Lower bounds from spin-reflection positivity for a 12-site piece of the triangular lattice in the attractive Hubbard model

The sites, with one orbital each, lie on a triangular grid:

                   1
 2   3   4   5   6   7
   8       9      10
    11  12

The 16 nearest-neighbour bonds are 2–3–4–5–6–7, 11–12, 1–6, 1–7, 2–8, 3–8, 4–9, 5–9, 6–10, 7–10, 8–11 and 9–12. The Hamiltonian is H = −t Σ hᵢⱼ + U Σ nᵢ↑nᵢ↓, where hᵢⱼ = Σσ (c†ᵢσ cⱼσ + h.c.) hops along a bond. Here t = −1 and U = −4, so energies are in units of |t|.

E(N) is the lowest energy of this finite lattice model with N electrons. We certify E(8) and its even neighbours.

Bounds are rounded outwards (lower ones down, upper ones up), unless marked ≈. Differences and percentages come from the printed numbers, and errors marked < are rounded up.

Every multiplet of 8 electrons has a state with four of each spin. Its amplitudes form a 495×495 matrix W, indexed by the up and down occupations a and b. H acts as L(W) = TW + WT + D∘W, where T is the one-body operator for four spinless fermions, ∘ multiplies entries and D(a, b) = −4a·b. So D is minus a Gram matrix.

Replacing a Hermitian W by |W| can't raise that term and changes no other, so some lowest state has W₀ ⪰ 0 (Lieb). If W ≻ 0 and L(W) ⪰ eW, then E(8) tr(W₀W) = tr(W₀L(W)) ≥ e tr(W₀W). This matrix form of Barta's bound needs only 495×495 factorizations for 245,025 amplitudes. The one-electron levels are −2, −1.9558, −1.4639, −1.3405, −1, −0.4327, −0.1565, 0, 1.1847, 1.8467, 2.4731 and 2.8449. W = 1 has L(W) = 2T − 16, so the lowest four give e ≈ 2×(−6.7602) − 16 = −29.5204. The best determinant found gives −21.18482 and a converged Lanczos vector −22.50914. Errors below are measured from the latter, as shares of the correlation energy between the two, 1.32432.

The matrix exp(−βT) is a number-projected BCS state, and multiplying its entries by exp(−gD), a Gutzwiller factor, keeps it positive. With tr W² = 1 and δ = 10⁻⁷ added to the diagonal, the largest e and the Rayleigh quotient bracket E(8) (a dash is below −100):

β | g = 0 | g = 0.05 | g = 0.1 | g = 0.2 | g = 0.3
0.3 | [−24.4, −21.3] | [−25.0, −20.9] | [−25.6, −20.3] | [−26.6, −19.3] | [−27.4, −18.3]
0.5 | [−47, −21.82] | [−23.8, −21.86] | [−24.1, −21.60] | [−25.3, −20.5] | [−26.4, −19.4]
0.7 | [–, −21.60] | [−36, −22.04] | [−23.26, −22.07] | [−24.5, −21.3] | [−25.7, −20.1]
1.5 | [–, −20.5] | [−65, −21.5] | [−32.3, −22.10] | [−24.7, −22.17] | [−24.6, −21.2]
3 | [–, −19.5] | [−75, −20.6] | [−44, −21.4] | [−32.1, −22.01] | [−30.2, −21.4]
10 | [–, −18.9] | [–, −20.1] | [–, −20.9] | [–, −21.62] | [–, −21.2]

The best lower bound here, at β = 0.7 and g = 0.1, errs by 57%, and the best upper bound, at β = 1.5 and g = 0.2, by 26%. Lanczos vectors grown from W = 1 needn't be positive, so δ is tuned for their lower bounds.

steps | least eigenvalue of W | δ | E(8) ≥ | error | E(8) ≤ | error
4 | −0.02 | 0.1 | −25.63 | 236% | −21.679 | 63%
8 | −0.007 | 0.03 | −24.04 | 116% | −22.356 | 12%
12 | −0.005 | 0.03 | −25.81 | 249% | −22.480 | 2.2%
16 | −0.003 | 0.1 | −26.50 | 301% | −22.496 | 0.99%
24 | −2×10⁻⁴ | 0.003 | −23.80 | 97% | −22.5076 | 0.12%
32 | −3×10⁻⁴ | 0.003 | −24.20 | 128% | −22.50900 | 0.011%
48 | 5×10⁻⁶ | 10⁻⁵ | −22.538 | 2.2% | −22.50914 | <0.0008%

After 127 Lanczos steps, W's eigenvalues begin 0.562, 0.401, 0.238, 0.229 and 0.215. With δ = 10⁻⁹ it proves −22.50915 ≤ E(8) ≤ −22.50914, in 2.7 s. Other sectors go the same way.

N | size of W | free electrons | E(N) ≥ | E(N) ≤ | E(N) − E(N − 2)
2 | 12 | −4.0000 | −5.9103 | −5.9102 | –
4 | 66 | −7.9116 | −11.6851 | −11.6850 | [−5.7749, −5.7747]
6 | 220 | −10.8394 | −17.1551 | −17.1550 | [−5.4701, −5.4699]
8 | 495 | −13.5204 | −22.5092 | −22.5091 | [−5.3542, −5.3540]
10 | 792 | −15.5204 | −27.6765 | −27.6764 | [−5.1674, −5.1672]
12 | 924 | −16.3858 | −32.2516 | −32.2515 | [−4.5752, −4.5750]

So at N = 8 the next pair costs 0.1866 to 0.1870 more than the last, against 0.6810 for free electrons.